The band edge of a layered potential

(a) A particle on the line has H = −d²/dx² + V (ħ²/2m = 1). V is periodic, and each period has layers of widths w = (1/2, 1/4, 1/2, 1/2, 1/2) and heights h = (0, 10, 8, 4, 1). Enclose the bottom E₀ of the spectrum.
(b) As in (a), with h = (0, 10, 8, 10, 1).
(c) As in (a), with h = (0, 10, 8, 16, 1).

Bounds are rounded outwards (lower ones down, upper ones up), the free gap is rounded down, and the rank-one test's sum is rounded up. Percentages come from the rounded numbers as printed.

(a) The bottom belongs to a periodic function, and H ≥ V + W′ − W² for any W. The mean of V is μ = (5/2 + 4 + 2 + 1/2)/(9/4) = 4, an upper bound. With W′ = μ − V, W passes the interfaces at 0, 2, 1/2, −3/2, −3/2, 0 plus a constant, so centring it gives E₀ ≥ 4 − (7/4)² = 15/16 > 0.937.

On one period −d²/dx² ≥ Δ(1 − |1⟩⟨1|), with Δ ≤ 4π²/(Σw)², the free gap, and |1⟩ the normalized constant. By Cauchy–Schwarz, H ≥ E if E < Δ and Σw/(h + Δ − E) ≤ Σw/Δ. Here 64π²/81 > 15/2 = Δ, and E = 13/5 passes the rank-one test: 5/49 + 5/298 + 5/129 + 5/89 + 5/59 ≤ 0.2986 ≤ 3/10. So E₀ ≥ 13/5 = 2.6.

For an upper bound let g be periodic with mean zero and g″ = V − μ, so that ∫Vg = −∫g′². At depth t in each layer, the first-order correction is
  g = 49/96 − t/4 − 2t²: ∫g′² = 91/96, ∫g² = 5209/92160
  g = −11/96 − 9t/4 + 3t²: ∫g′² = 39/64, ∫g² = 5669/184320
  g = −47/96 − 3t/4 + 2t²: ∫g′² = 19/96, ∫g² = 4043/30720
  g = 5t/4 − 35/96: ∫g′² = 25/32, ∫g² = 325/18432
  g = 25/96 + 5t/4 − 3t²/2: ∫g′² = 7/32, ∫g² = 9521/92160
In all ∫g′² = 529/192, ∫g² = 20879/61440 and ∫(V − μ)g² = 4031/23040. So 1 + (3/4)g gives E₀ ≤ 4 + (−2645/1024 + 4031/40960)/(9/4 + 62637/327680) < 2.983.

So 2.600 ≤ E₀ ≤ 2.983, a gap of 36% of the depth below V's mean (1.05). Numerically (uncertified) E₀ ≈ 2.9521. On the same scale the lower bounds 0.937 and 2.600 miss it by 192% and 34%, and the upper bounds 4.000 and 2.983 by 100% and 2.9%.

(b) The mean of V is μ = (5/2 + 4 + 5 + 1/2)/(9/4) = 16/3, an upper bound. With W′ = μ − V, W passes the interfaces at 0, 8/3, 3/2, 1/6, −13/6, 0 plus a constant, so centring it gives E₀ ≥ 16/3 − (29/12)² = −73/144 > −0.507, no better than min V.

Here 64π²/81 > 15/2 = Δ, and E = 3 passes the rank-one test: 1/9 + 1/58 + 1/25 + 1/29 + 1/11 ≤ 0.2938 ≤ 3/10. So E₀ ≥ 3.

At depth t in each layer, the first-order correction is
  g = 197/288 + t/4 − 8t²/3: ∫g′² = 763/864, ∫g² = 41723/276480
  g = 41/288 − 29t/12 + 7t²/3: ∫g′² = 1501/1728, ∫g² = 1381/184320
  g = −91/288 − 5t/4 + 4t²/3: ∫g′² = 211/864, ∫g² = 12689/92160
  g = −175/288 + t/12 + 7t²/3: ∫g′² = 871/864, ∫g² = 8681/92160
  g = 5/288 + 29t/12 − 13t²/6: ∫g′² = 937/864, ∫g² = 32227/276480
In all ∫g′² = 785/192, ∫g² = 93421/184320 and ∫(V − μ)g² = −6473/13824. So 1 + g gives E₀ ≤ 16/3 + (−785/192 − 6473/13824)/(9/4 + 93421/184320) < 3.681.

So 3.000 ≤ E₀ ≤ 3.681, a gap of 41% of the depth below V's mean (1.68). Numerically (uncertified) E₀ ≈ 3.6529. On the same scale the lower bounds −0.507 and 3.000 miss it by 248% and 39%, and the upper bounds 5.334 and 3.681 by 100% and 1.7%.

(c) The mean of V is μ = (5/2 + 4 + 8 + 1/2)/(9/4) = 20/3, an upper bound. With W′ = μ − V, W passes the interfaces at 0, 10/3, 5/2, 11/6, −17/6, 0 plus a constant, so centring it gives E₀ ≥ 20/3 − (37/12)² = −409/144 > −2.85, no better than min V.

Here 64π²/81 > 15/2 = Δ, and E = 13/4 passes the rank-one test: 2/17 + 1/57 + 2/49 + 2/81 + 2/21 ≤ 0.296 ≤ 3/10. So E₀ ≥ 13/4 = 3.25.

At depth t in each layer, the first-order correction is
  g = 247/288 + 3t/4 − 10t²/3: ∫g′² = 763/864, ∫g² = 16871/55296
  g = 115/288 − 31t/12 + 5t²/3: ∫g′² = 2053/1728, ∫g² = 1019/110592
  g = −41/288 − 7t/4 + 2t²/3: ∫g′² = 883/864, ∫g² = 4867/30720
  g = −245/288 − 13t/12 + 14t²/3: ∫g′² = 1459/864, ∫g² = 79747/276480
  g = −65/288 + 43t/12 − 17t²/6: ∫g′² = 2317/864, ∫g² = 39947/276480
In all ∫g′² = 1433/192, ∫g² = 166933/184320 and ∫(V − μ)g² = 5617/69120. So 1 + (2/3)g gives E₀ ≤ 20/3 + (−1433/216 + 5617/155520)/(9/4 + 166933/414720) < 4.18.

So 3.25 ≤ E₀ ≤ 4.18, a gap of 35% of the depth below V's mean (2.64). Numerically (uncertified) E₀ ≈ 4.031. On the same scale the lower bounds −2.85 and 3.25 miss it by 261% and 30%, and the upper bounds 6.67 and 4.18 by 100% and 5.6%.